Four bosons in a tilted lattice of three wells, in one dimension

Four bosons (ħ = m = 1) move in the continuum between hard walls at x = ±6, in the potential v(x) = −0.5 cos(πx/2) + 0.1x. They have the softened dipolar repulsion w(r) = 1/(r² + 1)^(3/2). E is the lowest level, and E′ the second level.

Bounds, including those on one-particle levels and Onsager's cost, are rounded outwards (lower ones down, upper ones up). Gaps and the percentage recovered come from the printed numbers.

The lowest one-particle levels are:
orbital | free wavenumber | energy to first order in v | certified at least
1 | (1/12)π | 0.034 + 0 | −0.398
2 | (1/6)π | 0.137 + 0 | −0.046
3 | (1/4)π | 0.308 − 0.250 | 0.365
4 | (1/3)π | 0.548 + 0 | 0.508
Dropping w gives E ≥ −4 × 0.398 = −1.592.

Onsager: w is positive definite, so the four particles with countercharges 0.6, 0.8, 0.9 and 0.3 at −4.5, −3.5, −0.5 and 3.25 have energy ≥ 0, self-terms included. In place of their repulsion, v gains 0.6w(|x + 4.5|) + 0.8w(|x + 3.5|) + 0.9w(|x + 0.5|) + 0.3w(|x − 3.25|), at a cost of ½(4 + 0.6² + 0.8² + 0.9² + 0.3²)w(0) + 0.48w(1) + 0.72w(3) + 0.27w(3.75) + 0.54w(4) + 0.24w(6.75) + 0.18w(7.75) ≤ 3.156. The new levels give E ≥ 4 × 0.421 − 3.156 = −1.472, recovering 7% of w's effect (about 1.69).

A preliminary trial state gives E ≤ 0.11. Bazley's inequality w ≥ P[P(w + c)⁻¹P]⁻¹P − c holds for any projection P and shift c > 0. If P keeps the orbital products with energy under the cutoff 0.11 + 6c, all others stay at or above 0.11, and a finite matrix gives the bound. Projected singly, the pairs in the orbitals (1,1,1,1), even or odd under exchange, would trade means for harmonic means:
pair | number | ⟨w⟩ | 1/⟨1/(w + 0.1)⟩ − 0.1
(1,1) even | 6 | 0.548 | 0.350
First order is about −1.592 + 6 × 0.548 ≈ 1.696. The cutoff 0.71 keeps 29 states and gives −0.085. The best trial state's main configurations in the first eight orbitals have these uncertified weights.
orbitals | energy | in that matrix's lowest state | in the best trial state
(1,1,2,3) | −2 × 0.398 − 0.046 + 0.365 = −0.477 | 0.1974 | 0.5175
(1,1,2,2) | −2 × 0.398 − 2 × 0.046 = −0.888 | 0.4537 | 0.2677
(1,1,1,2) | −3 × 0.398 − 0.046 = −1.240 | 0.2837 | 0.1050
(1,1,1,3) | −3 × 0.398 + 0.365 = −0.829 | 0.0333 | 0.0527
(1,1,2,4) | −2 × 0.398 − 0.046 + 0.508 = −0.334 | 0.0017 | 0.0160
(1,1,1,1) | −4 × 0.398 = −1.592 | 0.0118 | 0.0033
(1,2,2,3) | −0.398 − 2 × 0.046 + 0.365 = −0.125 | 0.0009 | 0.0031
all others | – | 0.0175 | 0.0347

Rayleigh–Ritz gives upper bounds, and gaps are relative to w's effect, 1.69.
c | cutoff | states | lower | upper | gap | time
0.1 | 0.71 | 29 | −0.09 | 0.14 | 14% | 30 ms
0.3 | 1.91 | 85 | 0.043 | 0.105 | 3.7% | 40 ms
0.7 | 4.31 | 299 | 0.083 | 0.096 | 0.77% | 70 ms
1.5 | 9.11 | 1155 | 0.0924 | 0.0938 | 0.083% | 0.60 s
At the fixed cutoff 4.31, c = 0.035 gives 0.053, c = 0.35 gives 0.077, c = 0.7 gives 0.083 and c = 0.77 gives only the omitted states' 4.31 − 6 × 0.77 = −0.31. Altogether 0.0924 ≤ E ≤ 0.0938.

The same method encloses the other states.
state | bound without w | main orbitals and weight | lower | upper | minus E
second level | −1.240 | (1,1,1,2), 33% | 0.1990 | 0.2008 | [0.1052, 0.1084]
third level | −0.888 | (1,1,2,2), 40% | 0.4482 | 0.4507 | [0.3544, 0.3583]

Other repulsions give:
w | E | E′ − E
0.1/(r² + 1)^(3/2) | [−1.27115, −1.27058] | [0.21879, 0.21973]
0.25/(r² + 1)^(3/2) | [−0.8807, −0.8788] | [0.1544, 0.1586]
0.5/(r² + 1)^(3/2) | [−0.4685, −0.4648] | [0.1997, 0.2070]
1.5/(r² + 1)^(3/2) | [0.3868, 0.3920] | [0.2940, 0.3068]